Entropy of a four-state model with anisotropic exclusions on the square lattice

Each site of the infinite square lattice is in one of the states a, b, c, d. Neighbours along x may not form the pairs bc, bd, cc, cd or dd, and neighbours along y may not form the pairs aa, bb or dd, in either order. All allowed configurations have weight 1. Bound κ = lim Z^(1/N), where Z sums these weights on a rectangle of N sites with free boundaries. The entropy per site is ln κ.

Bounds are rounded outwards (lower ones down, upper ones up), and the gaps between them come from the printed numbers.

Let λₙ and μₙ be the growth factors of Z per row on an open strip and on a cylinder, with rows of n sites along y. Building Z column by column instead uses a matrix S that is symmetric, because the weights are mirror symmetric. Rayleigh's principle for S, with half of a strip as trial vector, gives κ^(n−m) ≥ λₙ/λₘ for odd m < n, and tr Sⁿ gives κⁿ ≤ μₙ for even n (Calkin–Wilf).

Each growth factor is the top eigenvalue of a transfer matrix T. Rows equivalent under spatial symmetry form one class, as do those joined by a slash, which continue alike. Entry (i, j) sums the weights of all rows of class j that can follow one of class i. Rows that are forbidden, or that nothing can follow, are left out.

Strip of 1, on a, b, c/d: T = [1 1 2; 1 1 0; 1 0 0] has the characteristic factor x³ − 2x² − 2x + 2, so λ₁ ≈ 2.4812.
Strip of 2, on ab, ac/ad, bc/bd: T = [2 2 2; 1 2 0; 1 0 0] has the characteristic factor x³ − 4x² + 4, so λ₂ ≈ 3.7093. Closing it changes nothing, so μ₂ = λ₂.
Strip of 3, on aba, abc/abd, aca/ada, acb/adb, bab, bac/bad, bcb/bdb, cac/cad/dad, cbc/cbd/dbd: T = [1 4 0 0 1 4 0 4 4; 1 2 0 0 0 0 0 0 0; 0 0 0 0 1 4 0 4 0; 0 0 0 0 1 2 0 0 0; 1 0 2 4 1 0 2 0 0; 1 0 2 2 0 0 0 0 0; 0 0 0 0 1 0 0 0 0; 1 0 2 0 0 0 0 0 0; 1 0 0 0 0 0 0 0 0] maps (31, 7, 18, 7, 19, 13, 3, 11, 5) to (194, 45, 115, 45, 120, 81, 19, 67, 31), so 67/11 ≤ λ₃ ≤ 45/7. Numerically, λ₃ ≈ 6.2785.
Cylinder of 3, on abc, abd: T = [1 1; 1 1], so μ₃ = 2.
Cylinder of 4, on abab, abac/abad, abcb/abdb, acac/acad/adad, acbc/acbd/adbd, bcbc/bcbd/bdbd: T = [2 4 4 4 8 4; 1 4 0 4 4 0; 1 0 2 0 0 0; 1 4 0 4 0 0; 1 2 0 0 0 0; 1 0 0 0 0 0] maps (41, 30, 5, 26, 10, 4) to (422, 305, 51, 265, 101, 41), so 101/10 ≤ μ₄ ≤ 422/41. Numerically, μ₄ ≈ 10.193.

Each eigenvalue lies between a Rayleigh quotient and the largest ratio (Tv)ᵢ/vᵢ of a positive vector (Collatz–Wielandt), and what follows uses those enclosures unrounded, or the exact values. The table takes the best m, and gives the least gap so far in ln κ over the entropy, Δ ≈ 0.575 per site. The time at n = 5 includes finding μ₅.
n | m | κ ≥ | κ ≤ | gap/Δ | time
2 | 1 | 1.4949 | 1.9260 | 44% | <0.01 s
3 | 1 | 1.5907 | – | 33% | <0.01 s
4 | 3 | 1.7137 | 1.7869 | 7.3% | <0.01 s
5 | 3 | 1.7363 | – | 5.0% | 0.02 s
6 | 5 | 1.7648 | 1.7779 | 1.3% | 0.07 s
7 | 5 | 1.7693 | – | 0.84% | 0.08 s
8 | 7 | 1.7749 | 1.7772 | 0.23% | 2 s
9 | 7 | 1.7757 | – | 0.15% | 2 s

Parity matters here: μ₃^(1/3) = 1.260 is below κ. Strips and cylinders with rows along x give 1.763 ≤ κ ≤ 1.779 up to n = 6.

Altogether 1.7757 ≤ κ ≤ 1.7772, so 0.57419 ≤ ln κ ≤ 0.57504. With activities exp(∓0.1) for state a, μ₈ gives κ ≤ 1.6951 and κ ≤ 1.8637. By convexity, with κ ≥ 1.7757, its share ρ of the sites obeys 0.464 ≤ ρ ≤ 0.484.